A one-dimensional complex A₂BC with contact forces

The real line holds two bosons A of mass 1 and charge −1, one particle B of mass 2 and charge −1 and one particle C of mass 2 and charge 4. H = Σpᵢ²/2mᵢ + Σgᵢⱼδ(xᵢ − xⱼ) over six pairs (ħ = 1), with the charges' products g(AA) = 1, g(AB) = 1, g(AC) = −4 and g(BC) = −4. Is A₂BC stable, and where is the bottom E of its spectrum?

Decimal bounds, including those on the margin of stability, are rounded outwards (lower ones down, upper ones up). Percentages come from the printed bounds.

A pair of reduced mass μ has the cusp exp(−κ|x|), with κ = −μg: κ(AA) = −1 × 1/2 = −1/2, κ(AB) = −1 × 2/3 = −2/3, κ(AC) = 4 × 2/3 = 8/3 and κ(BC) = 4 × 1 = 4. So AC is bound at −½ × 8/3 × 4 = −16/3 and BC is bound at −½ × 4 × 4 = −8.

Hall–Post: the internal kinetic energy is the sum of the pairs' relative ones with weights (mᵢ + mⱼ)/6, and each weight divides that pair's energy. Dropping the AA and AB repulsion leaves E ≥ −2 × (16/3)/(1/2) − 8/(2/3) = −100/3 ≥ −33.3334.

Barta: E is at least the least Hψ/ψ of any positive ψ. The product ψ of the six cusps cancels every δ, and decays in each gap at the rate a = Σκ of the pairs spanning it. With vᵢ = −∂ᵢ ln ψ/mᵢ, the six orderings up to reflection have
ordering | a | v | Hψ/ψ = −Σ½mv² | probability
AABC | 3/2, 4, 28/3 | −3/2, −5/2, −8/3, 14/3 | −9/8 − 25/8 − 64/9 − 196/9 = −1193/36 | 99/1258
AACB | 3/2, 4, 8/3 | −3/2, −5/2, 2/3, 4/3 | −9/8 − 25/8 − 4/9 − 16/9 = −233/36 | 693/2516
ABAC | 3/2, 11/2, 28/3 | −3/2, −2, −23/6, 14/3 | −9/8 − 4 − 529/72 − 196/9 = −137/4 | 36/629
ABCA | 3/2, 11/2, 3/2 | −3/2, −2, 2, 3/2 | −9/8 − 4 − 4 − 9/8 = −41/4 | 224/629
ACAB | 3/2, 11/2, 8/3 | −3/2, −2, 17/6, 4/3 | −9/8 − 4 − 289/72 − 16/9 = −131/12 | 126/629
BAAC | 8/3, 11/2, 28/3 | −4/3, −17/6, −23/6, 14/3 | −16/9 − 289/72 − 529/72 − 196/9 = −419/12 | 81/2516
The least value, in BAAC, proves E ≥ −419/12 ≥ −34.9167. The probabilities go as 1/Πa, and averaging gives E ≤ −33493/2516 ≤ −13.3120.

The v need not be a gradient. Squaring ∂ᵢ + mᵢvᵢ proves E ≥ −max Σ½mv² whenever the separation speeds of two neighbours, before and after their exchange, add up to at least −2g: −2 for AA, −2 for AB, 8 for AC and 8 for BC. The optimum rounds to this, with v reversed and negated in mirror images.
ordering | v | Σ½mv²
AABC | −0.84, −1.84, −1.89, 3.23 | 16.0506
AACB | −2.29, −3.29, −0.04, 2.84 | 16.1013
ABAC | −0.66, −1.18, −3.13, 3.09 | 16.05675
ABCA | −1.99, −2.36, 1.64, 3.42 | 16.08745
ACAB | −3.46, −1.51, 3.24, 1.61 | 16.1068
BAAC | −0.53, −2.01, −3.01, 3.04 | 16.0726
In ABCA, for instance, AB has −0.37 − 1.63 = −2 with BACA, BC has 4 + 4 = 8 with ACBA and CA has 1.78 + 6.22 = 8 with ABAC. Hence E ≥ −16.1068.

For an upper bound, let the rate in a gap depend freely on the two groups that it separates: a = 2.2 for A–ABC, 3.9 for B–A₂C, 8 for C–A₂B, 4.7 for A₂–BC and 6 for AB–AC.
ordering | probability, rounded to sum to 1 | v | Σ½mv² | contacts Σga
AABC | 0.1146 | −2.2, −2.5, −1.65, 4 | 24.27 | 2.2 + 4.7 − 32 = −25.1
AACB | 0.2349 | −2.2, −2.5, 0.4, 1.95 | 9.508 | 2.2 − 18.8 − 15.6 = −32.2
ABAC | 0.0897 | −2.2, −1.9, −2, 4 | 24.03 | 2.2 + 6 − 32 = −23.8
ABCA | 0.3262 | −2.2, −1.9, 1.9, 2.2 | 12.06 | 2.2 − 24 − 8.8 = −30.6
ACAB | 0.1840 | −2.2, −1.9, 2.1, 1.95 | 12.04 | −8.8 − 24 + 3.9 = −28.9
BAAC | 0.0506 | −1.95, −2.1, −2, 4 | 24.01 | 3.9 + 6 − 32 = −22.1
The unrounded entries give E ≤ −14.4602, and sums of 3, 8 and 24 such functions, with identical particles told apart and then symmetrized, give −14.6106, −14.8617 and −14.9543 (0.82 s).

Against E ≤ −14.9543, relative gaps are 123% for Hall–Post, 133% for Barta and 7.5% for the unrounded v, whose bound is −16.0814 (9 ms). Dropping the AA repulsion lowers that to −17.106. Dropping the AB repulsion lowers that to −18.731. Uncertified, the optimum's multipliers (and the trial state) give probability 0.259 (0.301) to ABCA, 0.185 (0.223) to AACB and 0.160 (0.176) to ACAB, the trial state's three likeliest orderings, while ⟨δ⟩ is 0.84 (1.05) for AA, 1.05 (1.35) for AB, 2.47 (2.32) for AC and 3.83 (3.78) for BC.

The same bound on the fragments gives thresholds of at least −12.4914 for A + ABC, at least −9.7979 for B + A₂C, −8 for A₂ + BC, −16/3 for AB + AC and 0 for C + A₂B. So A₂BC is stable, by at least 2.4629, or about 16% of |E|.